A sum of squares for two coupled anharmonic coordinates

(a) A particle in two dimensions has H = −∇² + V with V = x⁴ − x³y/2 + y⁴ + x²/4 (ħ²/2m = 1). E₀ is its lowest energy. Enclose E₀ between a sum of squares and a Gaussian.
(b) As in (a), with V = x⁴ − x³y/2 + y⁴ + x².
(c) As in (a), with V = x⁴ − x³y/2 + y⁴ + 2x².

Bounds are rounded outwards (lower ones down, upper ones up). Gaps and percentages come from the rounded numbers as printed.

(a) For any real vector field W, H = ΣAᵢ†Aᵢ + U with Aᵢ = ∂ᵢ + Wᵢ and U = V + div W − |W|². So E₀ ≥ min U.

W = (x, y) has div W = 2 and |W|² = x² + y², so
  U = x⁴ − x³y/2 + y⁴ − 3x²/4 − y² + 2
    = (x² − xy/4 − y²/4 − 3/8)² + (15/16)(−xy/15 + y² − 19/30)² + (13/30)(xy − 4/13)² + 75/52
and E₀ ≥ 75/52 > 1.44.

W = (x − y/20, y − x/20) has div W = 2 and |W|² = 401x²/400 − xy/5 + 401y²/400, so
  U = x⁴ − x³y/2 + y⁴ − 301x²/400 + xy/5 − 401y²/400 + 2
    = (x² − xy/4 − y²/8 − 301/800)² + (63/64)(−2xy/63 + y² − 3509/6300)² + (47/252)(xy − 289/4700)² + 729603/470000
and E₀ ≥ 729603/470000 > 1.55.

Upper bound. Let ψ² be Gaussian with covariance C = [[α, κ], [κ, β]] and mean 0, so that its kinetic energy is tr C⁻¹/4. Here ⟨V⟩ = 3α² − 3ακ/2 + 3β² + α/4. With α = 1/3, β = 1/3 and κ = 0, E₀ ≤ (3/4 + 3/4) + (1/3 + 1/3 + 1/12) = 9/4 = 2.25.

So 1.55 ≤ E₀ ≤ 2.25, a gap of 32% of the zero-point energy. Numerically (uncertified) E₀ ≈ 2.203. On the same scale the lower bounds 1.44 and 1.55 miss it by 35% and 30%, and the upper by 2.1%.

(b) W = (x, y) has div W = 2 and |W|² = x² + y², so
  U = x⁴ − x³y/2 + y⁴ − y² + 2
    = (x² − xy/4 − y²/4)² + (15/16)(−xy/15 + y² − 8/15)² + (13/30)(xy − 1/13)² + 45/26
and E₀ ≥ 45/26 > 1.73.

W = (4x/3, y) has div W = 7/3 and |W|² = 16x²/9 + y², so
  U = x⁴ − x³y/2 + y⁴ − 7x²/9 − y² + 7/3
    = (x² − xy/4 − y²/4 − 7/18)² + (15/16)(−xy/15 + y² − 86/135)² + (13/30)(xy − 37/117)² + 3703/2106
and E₀ ≥ 3703/2106 > 1.75.

W = (5x/4 − y/20, y − x/20) has div W = 9/4 and |W|² = 313x²/200 − 9xy/40 + 401y²/400, so
  U = x⁴ − x³y/2 + y⁴ − 113x²/200 + 9xy/40 − 401y²/400 + 9/4
    = (x² − xy/4 − y²/16 − 59/200)² + (255/256)(−4xy/255 + y² − 3374/6375)² + (127/2040)(xy + 917/3175)² + (1/40)(x + y/2)² + 7y²/800 + 149127/79375
and E₀ ≥ 149127/79375 > 1.87.

Upper bound. Here ⟨V⟩ = 3α² − 3ακ/2 + 3β² + α. With α = 1/3, β = 1/3 and κ = 0, E₀ ≤ (3/4 + 3/4) + (1/3 + 1/3 + 1/3) = 5/2 = 2.5.

So 1.87 ≤ E₀ ≤ 2.50, a gap of 26% of the zero-point energy. Numerically (uncertified) E₀ ≈ 2.449. On the same scale the lower bounds 1.73, 1.75 and 1.87 miss it by 29%, 29% and 24%, and the upper by 2.1%.

(c) W = (4x/3, 4y/3) has div W = 8/3 and |W|² = 16x²/9 + 16y²/9, so
  U = x⁴ − x³y/2 + y⁴ + 2x²/9 − 16y²/9 + 8/3
    = (x² − xy/4 − y²/4 + 1/9)² + (15/16)(−xy/15 + y² − 124/135)² + (13/30)(xy − 8/117)² + 1960/1053
and E₀ ≥ 1960/1053 > 1.86.

W = (3x/2, y) has div W = 5/2 and |W|² = 9x²/4 + y², so
  U = x⁴ − x³y/2 + y⁴ − x²/4 − y² + 5/2
    = (x² − xy/4 − y²/4 − 1/8)² + (15/16)(−xy/15 + y² − 17/30)² + (13/30)(xy − 2/13)² + 113/52
and E₀ ≥ 113/52 > 2.17.

W = (5x/3 − y/20, y − x/20) has div W = 8/3 and |W|² = 10009x²/3600 − 4xy/15 + 401y²/400, so
  U = x⁴ − x³y/2 + y⁴ − 2809x²/3600 + 4xy/15 − 401y²/400 + 8/3
    = (x² − xy/4 − y²/24 − 2857/7200)² + (575/576)(−6xy/575 + y² − 145/276)² + (143/6900)(xy + 51/52)² + (1/75)(x + 5y/8)² + 13y²/1600 + 323761/146250
and E₀ ≥ 323761/146250 > 2.21.

Upper bound. Here ⟨V⟩ = 3α² − 3ακ/2 + 3β² + 2α. With α = 1/4, β = 1/3 and κ = 1/100, E₀ ≤ (2500/2497 + 1875/2497) + (3/16 − 3/800 + 1/3 + 1/2) < 2.77.

So 2.21 ≤ E₀ ≤ 2.77, a gap of 20% of the zero-point energy. Numerically (uncertified) E₀ ≈ 2.736. On the same scale the lower bounds 1.86, 2.17 and 2.21 miss it by 32%, 21% and 19%, and the upper by 1.2%.